Combining N-representability conditions on a budget: the valence electrons of [H···H···SiH₃]⁻ with H1 1.17 Å from H2 and 1.58 Å from Si

The reacting complex [H···H···SiH₃]⁻, with H1 1.17 Å from H2 and 1.58 Å from Si, in a straight line. Bond lengths in Å: Si–H4, Si–H5, Si–H6 1.46. We keep 10 electrons in 9 localized RHF/def2-SVP orbitals, and freeze the other 10. Filled in the mean field: 1 = σ(Si–H6), 2 = σ(Si–H4), 3 = σ(Si–H5), 4 = σ(H1–Si), 5 = σ(H1–H2). Empty: 6 = σ*(Si–H4), 7 = σ*(Si–H5), 8 = σ*(Si–H6), 9 = σ*(H2–H1–Si).

H = Σ h_pq E_pq + ½ Σ (pq|rs)(E_pq E_rs − δ_qr E_ps), where E_pq = a_p†a_q + b_p†b_q, and a and b annihilate up and down electrons. Our bounds are for this finite model, defined by these rounded integrals, with h_pq = h_qp, (pq|rs) = (qp|rs) = (rs|pq) and all others zero. Repulsion integrals under 15 were replaced by their mean field. All energies are in millihartree.
h11 = −2881, h22 = −2881, h33 = −2881, h44 = −3054, h55 = −2174, h66 = −2353, h77 = −2353, h88 = −2353, h99 = −2296, h12 = −56, h13 = −56, h14 = −93, h15 = 11, h16 = −61, h17 = −61, h18 = −150, h19 = −83, h23 = −56, h24 = −93, h25 = 11, h26 = −150, h27 = −61, h28 = −61, h29 = −83, h34 = −93, h35 = 11, h36 = −61, h37 = −150, h38 = −61, h39 = −83, h45 = −195, h46 = −64, h47 = −64, h48 = −64, h49 = −32, h59 = 276, h67 = −17, h68 = −17, h69 = −31, h78 = −17, h79 = −31, h89 = −31
(11|11) = 583, (11|22) = 264, (11|33) = 264, (11|44) = 278, (11|55) = 167, (11|66) = 296, (11|77) = 296, (11|88) = 476, (11|99) = 249, (22|22) = 583, (22|33) = 264, (22|44) = 278, (22|55) = 167, (22|66) = 475, (22|77) = 296, (22|88) = 296, (22|99) = 249, (33|33) = 583, (33|44) = 278, (33|55) = 167, (33|66) = 296, (33|77) = 475, (33|88) = 296, (33|99) = 249, (44|44) = 528, (44|55) = 300, (44|66) = 310, (44|77) = 310, (44|88) = 310, (44|99) = 465, (55|55) = 507, (55|66) = 181, (55|77) = 181, (55|88) = 181, (55|99) = 387, (66|66) = 442, (66|77) = 316, (66|88) = 316, (66|99) = 271, (77|77) = 442, (77|88) = 316, (77|99) = 271, (88|88) = 442, (88|99) = 271, (99|99) = 508
(16|16) = 16, (17|17) = 16, (18|18) = 107, (26|26) = 107, (27|27) = 16, (28|28) = 16, (36|36) = 16, (37|37) = 107, (38|38) = 16, (45|45) = 19, (46|46) = 22, (47|47) = 22, (48|48) = 22, (49|49) = 102, (59|59) = 76, (67|67) = 22, (68|68) = 22, (78|78) = 22
(11|14) = 20, (11|18) = −92, (11|26) = 41, (11|28) = 30, (11|37) = 41, (11|38) = 30, (11|48) = 32, (11|49) = 41, (11|59) = −39, (11|67) = −16, (11|68) = 24, (11|78) = 24, (11|89) = 24, (22|16) = 30, (22|18) = 41, (22|24) = 20, (22|26) = −92, (22|36) = 30, (22|37) = 41, (22|46) = 32, (22|49) = 41, (22|59) = −39, (22|67) = 24, (22|68) = 24, (22|69) = 24, (22|78) = −16, (33|17) = 30, (33|18) = 41, (33|26) = 41, (33|27) = 30, (33|34) = 20, (33|37) = −92, (33|47) = 32, (33|49) = 41, (33|59) = −39, (33|67) = 24, (33|68) = −16, (33|78) = 24, (33|79) = 24, (44|18) = 40, (44|19) = 26, (44|26) = 40, (44|29) = 26, (44|37) = 40, (44|39) = 26, (44|45) = 26, (44|49) = −52, (44|59) = −76, (44|67) = −20, (44|68) = −20, (44|78) = −20, (55|19) = 15, (55|29) = 15, (55|39) = 15, (55|45) = 35, (55|49) = −80, (55|59) = 73, (66|16) = 18, (66|18) = 39, (66|26) = −57, (66|36) = 18, (66|37) = 39, (66|46) = 17, (66|49) = 40, (66|59) = −43, (77|17) = 18, (77|18) = 39, (77|26) = 39, (77|27) = 18, (77|37) = −57, (77|47) = 17, (77|49) = 40, (77|59) = −43, (88|18) = −57, (88|26) = 39, (88|28) = 18, (88|37) = 39, (88|38) = 18, (88|48) = 17, (88|49) = 40, (88|59) = −43, (99|18) = 30, (99|19) = 24, (99|26) = 30, (99|29) = 24, (99|37) = 30, (99|39) = 24, (99|45) = 47, (99|49) = −109, (99|59) = −49
(45|49) = −40, (49|59) = 15

What is the best lower bound on the energy E of the lowest singlet that we can find, if the conditions that we add to P, Q and G may cost 5000 in all? The variational 2-RDM (two-electron reduced density matrix) lower bound, or bootstrap, is a semidefinite program. Its unknowns are the one- and two-body moments (expectation values), and it minimizes ⟨H⟩ under conditions that the true state meets. The moments that it finds, the minimizer, need not be those of any state. They can be taken real, and averaged over spin rotations. We start with the sum rules ⟨N⟩ = 10, ⟨E_pq N⟩ = 10⟨E_pq⟩ and ⟨S²⟩ = 0, and with ⟨O†O⟩ ≥ 0 for every O that removes two electrons (the P condition), adds two (Q) or moves one (G).

For orbital 1, say, α1 = a1†a1, β1 = b1†b1, α1′ = 1 − α1, n1 = E11, m1 = 2 − n1, and d1 projects on double occupation. A configuration lists the number of electrons in each orbital. The upper bound comes from a truncated configuration-interaction (CI) trial state, here CISD (up to two electrons moved from 222220000), at −15329.141. Its main configurations, with their weights rounded down, are 222220000 96.8%, 202222000 0.70%, 220220200 0.70%, 022220020 0.70%, 222020002 0.49%, 222200002 0.35%. We build several such states with the help of full CI, which is affordable here, and pick one with a small error. Full CI also guides the search, by showing how much is left to gain. Numbers are computed in floating point unless they are called proved. Proved bounds are rounded outwards. Unproved energies and gains can be off by 1 in their last digit, as we round them so that they add up. Working uses the printed numbers, an expectation value given without working uses the unrounded moments, and a 0 may be a small number rounded.

P, Q and G give −15334.490, which leaves a gap of 5.349. We show a few of the moments, rounded, in units of 10⁻⁵. We mostly pick ones that differ a lot from the trial state's, or that a test below depends on.
moment | meaning | trial state | minimizer
d7 | σ*(Si–H5) doubly occupied | 753 | 1010
m3m4 | holes in σ(Si–H5) times holes in σ(H1–Si) | 13 | 1871
m4n9 | holes in σ(H1–Si) times electrons in σ*(H2–H1–Si) | 2005 | 2936
m5n9 | holes in σ(H1–H2) times electrons in σ*(H2–H1–Si) | 1429 | 2010
n6n9 | electrons in σ*(Si–H4) times electrons in σ*(H2–H1–Si) | 1 | 2085
n8n9 | electrons in σ*(Si–H6) times electrons in σ*(H2–H1–Si) | 1 | 2095
E81² | a pair from σ(Si–H6) to σ*(Si–H6) | −16478 | −18424
Against the trial state, the minimizer changes the terms of H that move no electrons by +12.61. Among the others, it saves most on moving a pair from σ(Si–H6) to σ*(Si–H6) (−2.08), then a pair from σ(Si–H4) to σ*(Si–H4) (−2.08), then a pair from σ(Si–H5) to σ*(Si–H5) (−2.08).
With K = n6 + n7 + n8 + n9 electrons excited, ⟨K(K − 1)⟩/⟨K⟩ would be 1 for double excitations alone. It is 0.99 in the trial state and 3.59 in the minimizer, whose excitations come in larger bunches.

Erdahl's T1 condition is ⟨O†O + OO†⟩ ≥ 0 for any sum O of products of three annihilators. The three-body terms cancel. T2 is like T1, but for products of a creator followed by two annihilators. The negative eigenvalues of the whole T1 matrix, over spin orbitals, add up to −25431 in those units, with most weight on products of the orbitals 269 (3%), 379 (3%), 189 (3%) and 267 (3%). Those of T2 add up to −150871, led by 1†48 (1%), 2†46 (1%), 3†47 (1%) and 9†48 (1%).

To find the numbered tests, we scan thousands of simple inequalities at the minimizer, and pick a few that it breaks, favouring short ones with a large estimated gain.

(1) X = α4′ + α5′ − α9 takes integer values, so X(X − 1) ≥ 0.
⟨½X(X − 1)⟩ = ⟨α9 + α4′α5′ − α4′α9 − α5′α9⟩ = 1101 + 98 − 734 − 510 = −45, which is impossible. The trial state gives 5.5.

(2) This tests the amplitude for moving a pair from σ(Si–H5) to σ(H1–Si) with the T2 operators u = b4†a3a7, v = b3†a4a7 and w = b4†a3a8, writing (u,v) for ⟨u†v + vu†⟩.
(u,u) = ⟨α3β4′α7 + α3′β4α7′⟩ = ⟨α3′ − α3′β4′ − α3′α7 + β4′α7⟩ = 936 − 472 − 916 + 528 = 76
(v,v) = ⟨β3′α4α7 + β3α4′α7′⟩ = ⟨α4′ − β3′α4′ + β3′α7 − α4′α7⟩ = 833 − 472 + 914 − 529 = 746
(w,w) = ⟨α3β4′α8 + α3′β4α8′⟩ = ⟨α3′ − α3′β4′ − α3′α8 + β4′α8⟩ = 936 − 472 − 387 + 528 = 605
(u,v) = ⟨−a4†b4†b3a3⟩ = −310
(u,w) = ⟨−a8†a7α3′ + a8†a7β4′⟩ = −36 + (−237) = −273
(v,w) = 0
For O = 3u + v + w, (O,O) = 9(76) + 746 + 605 + 6(−310) + 6(−273) + 2(0) = −1463, which is impossible. The trial state gives 1322.

(3) This tests the amplitude for moving an electron from σ*(Si–H4) to σ*(Si–H5) with the T2 operators u = b7†a4a7, v = b6†a4a7 and w = b8†a4a7.
(u,u) = ⟨α4α7β7′ + α4′α7′β7⟩ = ⟨α7 − α4′α7 + α4′β7 − α7β7⟩ = 1028 − 529 + 528 − 1010 = 17
(v,v) = ⟨α4β6′α7 + α4′β6α7′⟩ = ⟨α7 + α4′β6 − α4′α7 − β6α7⟩ = 1028 + 528 − 529 − 388 = 639
(w,w) = ⟨α4α7β8′ + α4′α7′β8⟩ = ⟨α7 − α4′α7 + α4′β8 − α7β8⟩ = 1028 − 529 + 528 − 388 = 639
(u,v) = ⟨b7†b6α4′ − b7†b6α7⟩ = −237 − 4 = −241
(u,w) = ⟨b8†b7α4′ − b8†b7α7⟩ = −237 − 3 = −240
(v,w) = ⟨b8†b6α4′ − b8†b6α7⟩ = −237 − (−184) = −53
For O = 4u + v + w, (O,O) = 16(17) + 639 + 639 + 8(−241) + 8(−240) + 2(−53) = −2404, which is impossible. The trial state gives 1161.

(4) X = α4′ + β5′ − β9 takes integer values, so X(X − 1) ≥ 0.
⟨½X(X − 1)⟩ = ⟨β9 + α4′β5′ − α4′β9 − β5′β9⟩ = 1101 + 100 − 734 − 510 = −43, which is impossible. The trial state gives 11.3.

T2′ extends T2 by letting each of its two squares add its own single annihilators, on any of the same orbitals, to O. Braces limit O to some orbitals. Three sets in braces give the orbitals for each of O's three factors. Doublet or quartet limits O to that spin. We can ask that a few orbitals have a positive reduced density matrix, with only the electron numbers and spins that the other orbitals can complete. Its higher moments are new unknowns, shared with any other condition on those orbitals.
A condition's cost is its number of Lagrange multipliers: one for an equation or inequality, and r(r + 1)/2 for each spin block with r rows, which makes 10044 for P, Q and G. Its least eigenvalue is that of its matrix at the current minimizer, in the moments' units, with a row for each distinct product of operators. Its gain is the rise in the bound when we add it and solve again. A density matrix has a row for each allowed state. Higher moments are chosen to make the least eigenvalue as large as possible, even where kept conditions share them.
These are the candidates, each tried on its own. Some come from the tests. The others are of types drawn at random, with any orbitals picked from many choices for a large estimated gain, at this minimizer or at the one with another candidate added.
condition | cost | least eigenvalue | gain
(a) T2 on {3,4}†{3,4}{7,8} | 172 | −138 | 0.093
(b) (4) for every choice of orbitals | 252 | – | 0.059
(c) density matrix of {4,6,7,8} | 945 | −9.1 | 0.832
(d) quartet T2 on {3,4,6,7,8} | 1275 | −364 | 0.818
(e) quartet T2 on {4,5,6,7,8}†{1,3,4}{4,6,7,8} | 1540 | −288 | 0.827
(f) quartet T1 on {1,2,3,4,5,6,7,8} | 1596 | −192 | 0.754
(g) T1 on {1,2,3,6,7,8} | 2695 | −325 | 1.285
(h) T2′ on {4,6,7,8} | 2928 | −399 | 0.685

Do the gains add? We try some pairs.
conditions | cost | sum of their gains | gain together
(a) and (g) | 2867 | 1.378 | 1.315
(a) and (h) | 3100 | 0.778 | 0.694
(b) and (c) | 1197 | 0.891 | 0.911
(b) and (e) | 1792 | 0.886 | 0.962
(b) and (f) | 1848 | 0.813 | 0.789
(b) and (g) | 2947 | 1.344 | 1.295
(c) and (d) | 2220 | 1.650 | 0.990
(c) and (f) | 2541 | 1.586 | 1.151
(c) and (h) | 3873 | 1.517 | 0.832
(d) and (e) | 2815 | 1.645 | 0.954
(e) and (f) | 3136 | 1.581 | 1.293
(g) and (h) | 5623 | 1.970 | 1.845
Of these pairs, (d) and (e) overlap most, by 0.691. (b) and (e) help each other most, by 0.076.

These are all the combinations that fit the budget and leave no room for another candidate.
conditions | cost | sum of their gains | gain together
(a), (b), (c), (d) and (e) | 4184 | 2.629 | 1.252
(a), (b), (c), (d) and (f) | 4240 | 2.556 | 1.396
(a), (b), (c), (e) and (f) | 4505 | 2.565 | 1.430
(a), (b), (c) and (g) | 4064 | 2.269 | 1.970
(a), (b), (c) and (h) | 4297 | 1.669 | 0.918
(a), (b), (d), (e) and (f) | 4835 | 2.551 | 1.408
(a), (b), (d) and (g) | 4394 | 2.255 | 1.897
(a), (b), (d) and (h) | 4627 | 1.655 | 0.955
(a), (b), (e) and (g) | 4659 | 2.264 | 1.904
(a), (b), (e) and (h) | 4892 | 1.664 | 1.045
(a), (b), (f) and (g) | 4715 | 2.191 | 1.503
(a), (b), (f) and (h) | 4948 | 1.591 | 1.133
(c), (d) and (g) | 4915 | 2.935 | 1.994
We keep (c), (d) and (g). Adding up the separate gains would have made the same choice.

The gap is now 3.355. What is still wrong with the minimizer? The unit is now 10⁻⁴.
moment | meaning | trial state | minimizer
m1m4 | holes in σ(Si–H6) times holes in σ(H1–Si) | 1 | 117
m2m4 | holes in σ(Si–H4) times holes in σ(H1–Si) | 1 | 117
m2n6 | holes in σ(Si–H4) times electrons in σ*(Si–H4) | 285 | 337
m4n9 | holes in σ(H1–Si) times electrons in σ*(H2–H1–Si) | 201 | 267
E81² | a pair from σ(Si–H6) to σ*(Si–H6) | −1648 | −1786
Against the trial state, the minimizer changes the terms of H that move no electrons by +9.45. Among the others, it saves most on moving a pair from σ(Si–H6) to σ*(Si–H6) (−1.48), then a pair from σ(Si–H4) to σ*(Si–H4) (−1.48), then a pair from σ(Si–H5) to σ*(Si–H5) (−1.42).
⟨K(K − 1)⟩/⟨K⟩ is 2.32, against 0.99 in the trial state.

The negative eigenvalues of T1 add up to −1315, led by 459 (5%), 347 (5%), 269 (4%) and 189 (4%). Those of T2 add up to −6478, led by 9†37 (2%), 2†49 (2%), 1†49 (2%) and 3†49 (1%).

(5) This tests the amplitude for moving a pair from σ(Si–H4) to σ(H1–Si) with the T2 operators u = b4†a2a6, v = b6†a2a6 and w = b2†a4a6.
(u,u) = ⟨α2β4′α6 + α2′β4α6′⟩ = ⟨α2′ − α2′β4′ − α2′α6 + β4′α6⟩ = 87 − 30 − 84 + 32 = 5
(v,v) = ⟨α2α6β6′ + α2′α6′β6⟩ = ⟨α6 − α2′α6 + α2′β6 − α6β6⟩ = 96 − 84 + 84 − 93 = 3
(w,w) = ⟨β2′α4α6 + β2α4′α6′⟩ = ⟨α4′ − β2′α4′ + β2′α6 − α4′α6⟩ = 79 − 30 + 84 − 32 = 101
(u,v) = ⟨b6†b4α2′ − b6†b4α6⟩ = 5 − (−1) = 6
(u,w) = ⟨−a4†b4†b2a2⟩ = −28
(v,w) = ⟨−a4†b6†b2a2⟩ = 0
For O = 4u − 3v + w, (O,O) = 16(5) + 9(3) + 101 − 24(6) + 8(−28) − 6(0) = −160, which is impossible. The trial state gives 80.

(6) X = α1′ + α4′ + α5′ − β1′ − α9 takes integer values, so X(X − 1) ≥ 0.
⟨½X(X − 1)⟩ = ⟨β1′ + α9 − α1′β1′ + α1′α4′ − β1′α4′ + α1′α5′ − β1′α5′ − α1′α9 + β1′α9 + α4′α5′ − α4′α9 − α5′α9⟩ = 87 + 104 − 83 + 28 − 30 + 5 − 6 − 27 + 26 + 10 − 67 − 50 = −3, which is impossible. The trial state gives 1.2.

Leaving out each addition in turn would lose 0.107, 0.043 and 1.004. For comparison, P, Q and G would leave 1.843 with all of T1 at a cost of 32490, or 1.106 with all of T2′ at a cost of 332028.

For the conditions that we kept, the Lagrange multipliers write H as a constant plus terms with nonnegative expectation values (a sum-of-squares certificate, too long to print). Rounding them and the trial state, checking in exact arithmetic and rounding the result outwards proves −15332.496 ≤ E ≤ −15329.140.
Evaluating the certificate in the trial state shows where the remaining gap is, rounded so as to add up: 0.527 in P, 1.024 in Q, 1.350 in G, 0.059 in the density matrix of {4,6,7,8}, 0.034 in quartet T2 on {3,4,6,7,8} and 0.361 in T1 on {1,2,3,6,7,8}. Full CI gives −15330.207, so 1.066 of the gap is the trial state's own error.